One electron on the bare nuclei of C₂H₃FO (SMILES O=CCF)

The 7 nuclei of C₂H₃FO are fixed by this idealized Z-matrix, in bohr and degrees:
O1
C2 O1 2.3
C3 C2 2.85 O1 124
F4 C3 2.55 C2 111 O1 145
H5 C2 2.1 O1 121 C3 −175
H6 C3 2.05 C2 109 O1 −95
H7 C3 2.05 C2 110 O1 25
One nonrelativistic electron in ℝ³ has H = −½Δ − Σ Zᵢ/rᵢ in atomic units. We enclose the deepest levels of this ion, C₂H₃FO³¹⁺.

Bounds are rounded outwards (lower ones down, upper ones up). Percentages come from the printed numbers.

Near a nucleus Z, the other 6 attract by Φ + U₁ + U₂ + …, where the multipole Uₗ has the angular mean square (Mₗrˡ)²/(2l+1), so M₁ is the field. Its 1s level should be near e = −Z²/2 − Φ. Distances are shown rounded, but all sums use them unrounded.
O1: Φ = 6/2.3 + 6/4.55 + 9/6.50 + 1/3.83 + 1/5.58 + 1/4.91 ≈ 5.955, so e ≈ −37.955. The fields, 1.1 from C2, 0.29 from C3, 0.21 from F4, 0.068 from H5 and 2 more, combine to M₁ = 1.71; M₂ = 0.575 and M₃ = 0.223.
C2: Φ = 8/2.3 + 6/2.85 + 9/4.45 + 1/2.1 + 1/4.02 + 1/4.04 ≈ 8.577, so e ≈ −26.577. The fields, 1.5 from O1, 0.74 from C3, 0.45 from F4, 0.23 from H5 and 2 more, combine to M₁ = 0.926; M₂ = 0.759 and M₃ = 0.362.
C3: Φ = 8/4.55 + 6/2.85 + 9/2.55 + 1/4.19 + 2×1/2.05 ≈ 8.605, so e ≈ −26.605. The fields, 1.4 from F4, 0.74 from C2, 0.39 from O1, 0.24 from H6 and 2 more, combine to M₁ = 1.07; M₂ = 0.445 and M₃ = 0.335.
F4: Φ = 8/6.50 + 6/4.45 + 6/2.55 + 1/4.89 + 1/3.75 + 1/3.74 ≈ 5.669, so e ≈ −46.169. The fields, 0.92 from C3, 0.30 from C2, 0.19 from O1, 0.071 from H7 and 2 more, combine to M₁ = 1.49; M₂ = 0.438 and M₃ = 0.147.

Cutting space into disjoint balls and their exterior, with Neumann conditions, lowers every level. For a nucleus alone in a ball of radius d, the slopes of hydrogen's regular s and p solutions at Zd give floors, in units of Z²: F (d = 1.2) has its first two levels above −0.501×81 and −0.136×81; O (d = 1.1) has its first two levels above −0.501×64 and −0.151×64; C (d = 0.9) has its first two levels above −0.504×36 and −0.183×36; H (d = 0.6) has no level under −2.557. In F4's ball the others attract by at most Σ Z/(distance − 1.2) ≈ 8/5.30 + 6/3.25 + 6/1.35 + 1/3.69 + 1/2.55 + 1/2.54, which rounds up to 8.9. The exterior's potential is harmonic, so it is lowest on some ball's surface. For each ball, here are that attraction, the floors under its first two levels, and the floor under the potential on its surface.
ball | others | first | second | surface
O1 | 9.3 | −41.4 | −19.0 | −16.6
C2, C3 | 12.8 | −31.0 | −19.4 | −19.5
F4 | 8.9 | −49.5 | −20.0 | −16.4
H7 (the worst H) | 11.2 | −13.8 | – | −12.9
So at most 4 levels lie under ρ = −20, set by F4's second level, and the ground energy is at least −49.5, against −512 for the united atom.

With that count, Temple's lower bound lies about σ²/(−20 − e) under the energy of a trial function with variance σ². A plain 1s has σ² ≈ M₁²/Z² + 9M₂²/2Z⁴ + 45M₃²/Z⁶. The factor 1 + Σ Uₗ(1/(lZ²) + r/((l+1)Z)), over l ≤ L, cancels those multipoles and gains about 9M₁²/4Z⁴ + 15M₂²/2Z⁶ + 525M₃²/8Z⁸.
O1: σ² ≈ 1.71²/64 + 0.575²/910 + 0.223²/5825 ≈ 0.046, and with every remainder bounded it is at most 0.046, costing 0.046/18.0 = 0.0026. Polarizing gains 0.0016 + 9.5×10⁻⁶ + 1.9×10⁻⁷, and leaves σ² ≤ 0.00051, 3.4×10⁻⁵, 2.2×10⁻⁵ for L = 1, 2, 3.
C2: σ² ≈ 0.926²/36 + 0.759²/288 + 0.362²/1037 ≈ 0.026, and with every remainder bounded it is at most 0.027, costing 0.027/6.58 = 0.0041. Polarizing gains 0.0015 + 9.3×10⁻⁵ + 5.1×10⁻⁶, and leaves σ² ≤ 0.0024, 0.00024, 5.9×10⁻⁵ for L = 1, 2, 3.
C3: σ² ≈ 1.07²/36 + 0.445²/288 + 0.335²/1037 ≈ 0.033, and with every remainder bounded it is at most 0.034, costing 0.034/6.61 = 0.0051. Polarizing gains 0.0020 + 3.2×10⁻⁵ + 4.4×10⁻⁶, and leaves σ² ≤ 0.00094, 0.00021, 6.1×10⁻⁵ for L = 1, 2, 3.
F4: σ² ≈ 1.49²/81 + 0.438²/1458 + 0.147²/11810 ≈ 0.028, and with every remainder bounded it is at most 0.028, costing 0.028/26.2 = 0.0011. Polarizing gains 0.00076 + 2.7×10⁻⁶ + 3.3×10⁻⁸, and leaves σ² ≤ 0.00017, 7.1×10⁻⁶, 4.6×10⁻⁶ for L = 1, 2, 3.

Lehmann's method treats the 4 functions together: if (H−λ)(H−ρ) is negative on the span of m of them, m levels lie between λ and ρ. Terms between sites are bounded by Cauchy–Schwarz. This and Ritz's upper bounds take 0.4 s of interval arithmetic. The table has each level's enclosure without polarization, its widths before rounding as L grows, and the best enclosure.
level | near | L=0 | widths at L=1, 2, 3 | best | width/Φ
1 | F4 | [−46.1702, −46.1690] | 6×10⁻⁶, 2×10⁻⁷, 2×10⁻⁷ | [−46.1698657, −46.1698654] | 5×10⁻⁶%
2 | O1 | [−37.9575, −37.9548] | 3×10⁻⁵, 2×10⁻⁶, 1×10⁻⁶ | [−37.956501, −37.956499] | 3×10⁻⁵%
3 | C3 | [−26.6105, −26.6054] | 0.0002, 5×10⁻⁵, 3×10⁻⁵ | [−26.60751, −26.60747] | 0.0005%
4 | C2 | [−26.5812, −26.5770] | 0.0004, 5×10⁻⁵, 3×10⁻⁵ | [−26.57871, −26.57867] | 0.0005%

The C levels spread over at least 0.0287, from C3 up to C2. To more digits C3's e is in [−26.6054319, −26.6054318], so level 3 lies between 0.00203 and 0.00208 below it. The balls' −49.5 was 7.2% too low.